Building a superpotential for the Hellmann pseudopotential in two dimensions, one function at a time

In the continuum in two dimensions, H = −½∇² + V(r) in atomic units, with V(r) = −1/r + 0.5e^(−r)/r. Bound the lowest level E with m = 0 and with |m| = 1 by factorizing H. Errors are relative to the binding energy.

Bounds are rounded outwards (lower ones down, upper ones up). Errors come from the printed numbers, unless stated otherwise.

For m = 0 and any φ(r), let A = d/dr − 1/(2r) + φ. On reduced radial functions H = ½A†A + L, where L = V + ½(φ′ + φ/r − φ²), so E ≥ inf L (Barta), as A†A ≥ 0. If the solution of Au = 0 has a finite norm and energy, it gives the upper bound ⟨L⟩. Maximizing inf L is a convex problem. Of 27 candidate terms, each step adds the one that does best and can be rounded and proved in interval arithmetic, with near ties going to the shorter formula. A few of the others, picked by rank, are compared with it, using unrounded and uncertified optima. The tables give each step's bounds, L at a few radii, and the time to round and prove the lower bound. Errors are measured from the middle of the node count's interval.

1. Alone, a constant leaves an error of 7.0%. Using 1/(2 + r) instead would make it 4.9 times as large, and using e^(−0.5r) instead would make it 5.7 times as large. With φ = 1.1, L = −0.45/r − 0.605 + 0.5e^(−r)/r ≥ −0.899, tightest at r ≈ 0.53. Here u = √r exp(−1.1r).
2. Adding r/√(4 + r²) removes 91% of the error. That gain would be 99% as large with r/(4 + r²), 94% with r e^(−0.5r) and under 1% with 1/√r. With φ = 1.014 + 0.232r/√(4 + r²), L = −0.493/r − 0.514098 + 0.232/√(4 + r²) − 0.235248r/√(4 + r²) − 0.026912r²/(4 + r²) − 0.116r²/(4 + r²)^(3/2) + 0.5e^(−r)/r ≥ −0.8452, tightest at r ≈ 0.32 and 2.1. Here u = √r exp(−1.014r − 0.232√(4 + r²)).
3. Adding r/√(0.25 + r²) removes 91% of the error. That gain would be 99% as large with 1/(1 + r), 84% with r/(0.25 + r²) and under 1% with 1/√r. With φ = 1.0012 + 0.2095r/√(4 + r²) + 0.0213r/√(0.25 + r²), φ′ = 0.838/(4 + r²)^(3/2) + 0.0426/(1 + 4r²)^(3/2) and L ≥ −0.84039, tightest at r ≈ 0.12, 0.54 and 1.4.
4. Adding 1/(2 + r) removes 68% of the error. That gain would be 44% as large with e^(−0.5r). With φ = 1.186 + 0.1038r/√(4 + r²) + 0.00637r/√(0.25 + r²) − 0.3716/(2 + r), φ′ = 0.4152/(4 + r²)^(3/2) + 0.01274/(1 + 4r²)^(3/2) + 0.3716/(2 + r)² and L ≥ −0.84005, tightest at r ≈ 0.51 and 1.5.

A validated node count gives −0.839892682 < E < −0.839892681.
step | lower | error | upper | error | L(0.05) | L(0.31) | L(0.76) | L(1.5) | L(3) | time
1 | −0.899 | 7.0% | −0.8387 | 0.14% | −0.093 | −0.874 | −0.889 | −0.831 | −0.747 | 6 ms
2 | −0.8452 | 0.63% | −0.839882 | 0.0013% | −0.7518 | −0.8448 | −0.8405 | −0.8431 | −0.8424 | 40 ms
3 | −0.84039 | 0.059% | −0.8398905 | 0.00026% | −0.83743 | −0.84001 | −0.84022 | −0.84036 | −0.83242 | 60 ms
4 | −0.84005 | 0.019% | −0.83989251 | 0.000020% | −0.83969 | −0.83993 | −0.83996 | −0.84004 | −0.83763 | 0.1 s

Refitting without one term multiplies the final unrounded error by 16 (a constant), 39 (r/√(4 + r²)), 11 (r/√(0.25 + r²)) and 3.2 (1/(2 + r)). At step 3 the dual optimum (uncertified), the lowest-energy distribution that these terms can't rule out, puts probabilities 0.124, 0.461 and 0.415 at r ≈ 0.118, 0.543 and 1.45. Its ⟨r⟩ ≈ 0.867 and ⟨V⟩ ≈ −1.44 compare with the true 0.888 and −1.44.

For |m| = 1, L = V + ½(φ′ + 3φ/r − φ²).

1. Alone, a constant leaves an error of 7.5%. Using 1/(10 + r) instead would make it 2.6 times as large, and using e^(−0.1r) instead would make it 3.0 times as large. With φ = 0.58, L = −0.13/r − 0.1682 + 0.5e^(−r)/r ≥ −0.204, tightest at r ≈ 2.6. Here u = r^(3/2) exp(−0.58r).
2. Adding e^(−0.5r) removes 90% of the error. That gain would be 99% as large with r/√(4 + r²). With φ = 0.602 − 0.205e^(−0.5r), L = −0.097/r − 0.181202 − 0.3075e^(−0.5r)/r + 0.17466e^(−0.5r) + 0.5e^(−r)/r − 0.0210125e^(−r) ≥ −0.1912, tightest at r ≈ 1.8 and 6.5. Here u = r^(3/2) exp(−0.602r − 0.41e^(−0.5r)).
3. Adding e^(−r) removes 84% of the error. That gain would be 95% as large with r/(4 + r²). With φ = 0.5945 − 0.168e^(−0.5r) − 0.087e^(−r), L = −0.10825/r − 0.176715125 − 0.252e^(−0.5r)/r + 0.141876e^(−0.5r) + 0.3695e^(−r)/r + 0.0811095e^(−r) − 0.014616e^(−1.5r) − 0.0037845e^(−2r) ≥ −0.18997, tightest at r ≈ 3.9.

A validated node count gives −0.18972707 < E < −0.18972706.
step | lower | error | upper | error | L(0.6) | L(1.9) | L(3.3) | L(5.2) | L(9) | time
1 | −0.204 | 7.5% | −0.1885 | 0.65% | 0.072 | −0.197 | −0.202 | −0.193 | −0.183 | 4 ms
2 | −0.1912 | 0.78% | −0.189706 | 0.011% | −0.1473 | −0.1911 | −0.1901 | −0.1909 | −0.1904 | 20 ms
3 | −0.18997 | 0.13% | −0.1897257 | 0.00072% | −0.18776 | −0.18983 | −0.18992 | −0.18976 | −0.18746 | 40 ms

At step 3 the dual optimum (uncertified), the lowest-energy distribution that these terms can't rule out, puts probabilities 0.212 and 0.788 at r ≈ 1.29 and 3.91. Its ⟨r⟩ ≈ 3.35 and ⟨V⟩ ≈ −0.341 compare with the true 3.54 and −0.342.

These factorizations alone put the excitation energy between 0.64992 and 0.65033.